Thermal correlation of the spin-½ XY antiferromagnet in a field on the triangular tube at T = 4

The infinite triangular tube has sites A, B and C in each cell (x). With a bare letter meaning cell 0, the bonds of type 1 are the translates of A–A(1), B–B(1) and C–C(1); those of type 2 are the translates of A–B, A–C and B–C. Each site has Pauli matrices X, Y, Z, and H is the sum of XᵢXⱼ + YᵢYⱼ over bonds of type 1, (1/2) XᵢXⱼ + (1/2) YᵢYⱼ over bonds of type 2 and −3 Zᵢ over sites. Bound ⟨X₁X₂⟩, where spin 1 is on A and spin 2 is on A(1), in any equilibrium state at temperature T = 4 that has all of H's symmetries.

Bounds are rounded outwards (lower ones down, upper ones up), unless marked "about". Gaps come from the printed numbers.

In equilibrium no local operator a can lower the free energy, which gives the energy–entropy balance ⟨a†[H,a]⟩/T ≥ ⟨a†a⟩ ln(⟨a†a⟩/⟨aa†⟩). The right side is convex, and so at least its tangent (1 + t)⟨a†a⟩ − c⟨aa†⟩ whenever c ≥ eᵗ.

Number the nearby sites 3 = A(−1), 4 = B, 5 = C, 6 = A(2), 7 = B(1), 8 = C(1). Then [H, X₁] = −2iZ₁Y₂ − 2iZ₁Y₃ − iZ₁Y₄ − iZ₁Y₅ − 6iY₁ and [H, Z₁] = −2iY₁X₂ − 2iY₁X₃ + 2iX₁Y₂ + 2iX₁Y₃ − iY₁X₄ + iX₁Y₄ − iY₁X₅ + iX₁Y₅, and so on. Symmetry, with complex conjugation, reduces the averages needed below to m₁ = ⟨X₁X₂⟩, m₂ = ⟨Z₁Z₂⟩, m₃ = ⟨X₁X₄⟩, m₄ = ⟨X₂X₃⟩ and m₅ = ⟨X₂X₄⟩. Each inequality is scaled to whole numbers.

For a lower bound:
a = X₂ − X₁Z₂ − iY₁ + iZ₁Y₂ has ⟨a†a⟩ = 4 − 4m₂, ⟨aa†⟩ = 4 + 4m₂ and ⟨a†[H,a]⟩ = 16m₁ − 16m₃, and with t = 1/4, c = 9/7 gives 1 + 28m₁ + 71m₂ − 28m₃ ≥ 0.
a = Z₂ − iX₁Y₂ + iY₁X₂ − Z₁ has ⟨a†a⟩ = 4 − 8m₁ − 4m₂, ⟨aa†⟩ = 4 + 8m₁ − 4m₂ and ⟨a†[H,a]⟩ = 16 − 48m₁ − 16m₂ − 16m₃ + 16m₄ + 16m₅, and with t = 2, c = 15/2 gives 11 + 36m₁ − 11m₂ − 2m₃ + 2m₄ + 2m₅ ≥ 0.
Added with weights 2, 13, these make 145 + 524m₁ − m₂ − 82m₃ + 26m₄ + 26m₅ ≥ 0. As no m exceeds 1 in size, m₁ ≥ −70/131, about −0.534.

For an upper bound:
a = X₁X₂ + Y₁Y₂ + Z₁Z₂ has ⟨a†a⟩ = 3 − 4m₁ − 2m₂, ⟨aa†⟩ = 3 − 4m₁ − 2m₂ and ⟨a†[H,a]⟩ = −16m₁ − 16m₃ + 16m₄ + 16m₅, and with t = 0, c = 1 gives −m₁ − m₃ + m₄ + m₅ ≥ 0.
a = Z₂ + iX₁Y₂ − iY₁X₂ − Z₁ has ⟨a†a⟩ = 4 + 8m₁ − 4m₂, ⟨aa†⟩ = 4 − 8m₁ − 4m₂ and ⟨a†[H,a]⟩ = −16 − 48m₁ + 16m₂ − 16m₃ − 16m₄ − 16m₅, and with t = 1/4, c = 9/7 gives −27 − 226m₁ + 27m₂ − 28m₃ − 28m₄ − 28m₅ ≥ 0.
Added with weights 26, 1, these make −27 − 252m₁ + 27m₂ − 54m₃ − 2m₄ − 2m₅ ≥ 0. As no m exceeds 1 in size, m₁ ≤ 29/126, about 0.230.

Imposing this for every a on k connected sites, at 12 equally spaced t up to ±2.2, with stationarity and positive density matrices on k + 1 sites, is a semidefinite program. Gaps are relative to the size of a 14-site cluster's uncertified −0.15.
k | shapes of k sites | unknown averages | m₁ ≥ | m₁ ≤ | gap | time
1 | 1 | 5 | −1.000 | 0.186 | 791% | 0.1 s
2 | 2 | 18 | −0.319 | −0.051 | 179% | 0.3 s
3 | 3 | 102 | −0.245 | −0.098 | 98% | 5 s

At k = 3, the range is [−0.708, 0.708] without the balance inequalities, [−0.329, −0.002] with only the negative t, [−0.260, −0.076] with only the positive t, and [−0.251, −0.089] with four t up to ±1.8. Leaving out stationarity changes neither end by as much as 0.001. At other temperatures, with the t spaced to suit, it is [−0.068, −0.054] at T = 16, [−0.139, −0.085] at T = 8, [−0.274, −0.069] at T = 2 and [−0.206, −0.021] at T = 1.